A sum of squares for the Ising model in a tilted field on an infinite chain with bonds up to third neighbours

Each site has a spin ½ with Pauli matrices X, Y, Z, and a string is a product of these. H is the sum of h over all shifts of the site numbers. Enclose the ground-state energy per site, e₀, for
  (a) h = −2Z₁Z₂ − Z₁Z₃ − Z₁Z₄ − X₁ − Z₁
  (b) h = −Z₁Z₂ − Z₁Z₃ − Z₁Z₄ − 2X₁ − Z₁
  (c) h = −3Z₁Z₂ + Z₁Z₃ − Z₁Z₄ − 2X₁ − 2Z₁

Bounds are rounded outwards (lower ones down, upper ones up). Unless stated otherwise, percentages come from the rounded numbers as printed.

(a) Giving each term its own lowest eigenvalue, e₀ ≥ −6. The aim is to write the energy as a constant plus squares A†A, whose means cannot be negative. H is unchanged by shifts. Average the ground state over them, and write ≃ between operators that then have equal means. In A†A, two strings with real coefficients leave a cross term only if they commute, and a relative factor i reverses that. Take
  A₁ = 7 − 7Z₁Z₂ + iY₁Z₂ + iZ₁Y₂
    A₁†A₁ = 100 − 98Z₁Z₂ − 14X₁ − 14X₂ + 2X₁X₂ ≃ 100 − 98Z₁Z₂ − 28X₁ + 2X₁X₂
  A₂ = 3Z₁Z₃ + 3Z₂Z₃ − 6Z₃Z₄ + iZ₃Y₄
    A₂†A₂ = 55 + 18Z₁Z₂ − 36Z₁Z₄ − 36Z₂Z₄ − 12X₄ ≃ 55 + 18Z₁Z₂ − 36Z₁Z₄ − 36Z₁Z₃ − 12X₁
  A₃ = 3Y₁ − 3Y₁Z₂ + Z₁Y₂
    A₃² = 19 − 18Z₂ − 6X₁X₂ ≃ 19 − 18Z₁ − 6X₁X₂
Let W = 3A₁†A₁ + 3A₂†A₂ + A₃², and compare it with the energy term by term:
operator | coefficient in W | in 120h
Z₁Z₂ | 3·(−98) + 3·18 = −240 | −240
Z₁Z₃ | 3·(−36) = −108 | −120
Z₁Z₄ | 3·(−36) = −108 | −120
X₁ | 3·(−28) + 3·(−12) = −120 | −120
Z₁ | −18 | −120
X₁X₂ | 3·2 − 6 = 0 | 0
1 | 3·100 + 3·55 + 19 = 484 | 0
So 120h ≃ W − 484 − 12Z₁Z₃ − 12Z₁Z₄ − 102Z₁. As ⟨W⟩ ≥ 0 and no string's mean exceeds 1 in size, e₀ ≥ (−484 − 12 − 12 − 102)/120 = −61/12 ≥ −5.0834.

For an upper bound, take the state with Z₁ = Z₂ = 1, repeated every two sites. Only products of the fixed strings have nonzero means, so ⟨Z₁Z₂⟩ = ⟨Z₁Z₃⟩ = ⟨Z₁Z₄⟩ = ⟨Z₂Z₃⟩ = ⟨Z₂Z₄⟩ = ⟨Z₂Z₅⟩ = 1, ⟨X₁⟩ = ⟨X₂⟩ = 0. The terms of h and of its shift by 1 give e₀ ≤ [−2 − 1 − 1 − 1 − 2 − 1 − 1 − 1]/2 = −5.

Hence −5.0834 ≤ e₀ ≤ −5, a gap of 1.7% of the trial energy's depth below the spectrum's mean (at 0). A ring of 12 sites gives −5.056 (uncertified). Of the unrounded lower bound's slack in that ring, in shares rounded to add up, the squares in turn hold 11%, 30%, 31%, and the leftover terms 28%.

(b) Term by term, e₀ ≥ −6. Average as before. Take
  A₁ = 2 + Z₁ + Z₂ + Z₃ − 5Z₄ + 2iY₄
    A₁†A₁ = 36 + 4Z₁ + 4Z₂ + 4Z₃ − 20Z₄ + 2Z₁Z₂ + 2Z₁Z₃ − 10Z₁Z₄ + 2Z₂Z₃ − 10Z₂Z₄ − 10Z₃Z₄ − 20X₄ ≃ 36 − 8Z₁ − 6Z₁Z₂ − 8Z₁Z₃ − 10Z₁Z₄ − 20X₁
Let W = A₁†A₁:
operator | in W | in 10h
Z₁Z₂ | −6 | −10
Z₁Z₃ | −8 | −10
Z₁Z₄ | −10 | −10
X₁ | −20 | −20
Z₁ | −8 | −10
1 | 36 | 0
So 10h ≃ W − 36 − 4Z₁Z₂ − 2Z₁Z₃ − 2Z₁. Thus e₀ ≥ (−36 − 4 − 2 − 2)/10 = −22/5 = −4.4.

For an upper bound, take these blocks side by side (unnormalized, with Z = 1 on ↑), repeated every two sites:
  7|↑⟩ + |↓⟩ on site 1, with ⟨X₁⟩ = 7/25, ⟨Z₁⟩ = 24/25
  7|↑⟩ + |↓⟩ on site 2, with ⟨X₂⟩ = 7/25, ⟨Z₂⟩ = 24/25
A term's mean is the product of its parts' means in the blocks. The terms of h and of its shift by 1 give e₀ ≤ [−(24/25)·(24/25) − (24/25)·(24/25) − (24/25)·(24/25) − 2·(7/25) − 24/25 − (24/25)·(24/25) − (24/25)·(24/25) − (24/25)·(24/25) − 2·(7/25) − 24/25]/2 = −4.2848.

Hence −4.4 ≤ e₀ ≤ −4.2848, a gap of 2.7% of the trial energy's depth below the spectrum's mean (at 0). A ring of 12 sites gives −4.286.

(c) Term by term, e₀ ≥ −9. Average as before. Take
  A₁ = 10 − Z₁Z₄ + Z₂Z₄ − 3Z₃Z₄ − Z₄Z₅ − 3X₄ − 5Z₄
    A₁² = 146 − 20Z₁Z₄ + 20Z₂Z₄ − 60Z₃Z₄ − 20Z₄Z₅ − 60X₄ − 100Z₄ − 2Z₁Z₂ + 6Z₁Z₃ + 2Z₁Z₅ + 10Z₁ − 6Z₂Z₃ − 2Z₂Z₅ − 10Z₂ + 6Z₃Z₅ + 30Z₃ + 10Z₅ ≃ 146 − 22Z₁Z₄ + 32Z₁Z₃ − 88Z₁Z₂ − 60X₁ − 60Z₁ + 2Z₁Z₅
Let W = A₁²:
operator | in W | in 30h
Z₁Z₂ | −88 | −90
Z₁Z₃ | 32 | 30
Z₁Z₄ | −22 | −30
X₁ | −60 | −60
Z₁ | −60 | −60
Z₁Z₅ | 2 | 0
1 | 146 | 0
So 30h ≃ W − 146 − 2Z₁Z₂ − 2Z₁Z₃ − 8Z₁Z₄ − 2Z₁Z₅. Thus e₀ ≥ (−146 − 2 − 2 − 8 − 2)/30 = −16/3 ≥ −5.3334.

For an upper bound, take the state, repeated every two sites:
  7|↑↑⟩ + |↑↓⟩ + |↓↑⟩ on sites 1 and 2, with ⟨X₁⟩ = ⟨X₂⟩ = 14/51, ⟨Z₁⟩ = ⟨Z₂⟩ = 49/51, ⟨Z₁Z₂⟩ = 47/51
The terms of h and of its shift by 1 give e₀ ≤ [−3·(47/51) + (49/51)·(49/51) − (49/51)·(49/51) − 2·(14/51) − 2·(49/51) − 3·(49/51)·(49/51) + (49/51)·(49/51) − (49/51)·(49/51) − 2·(14/51) − 2·(49/51)]/2 = −4541/867 ≤ −5.2376.

Hence −5.3334 ≤ e₀ ≤ −5.2376, a gap of 1.8% of the trial energy's depth below the spectrum's mean (at 0). A ring of 12 sites gives −5.251.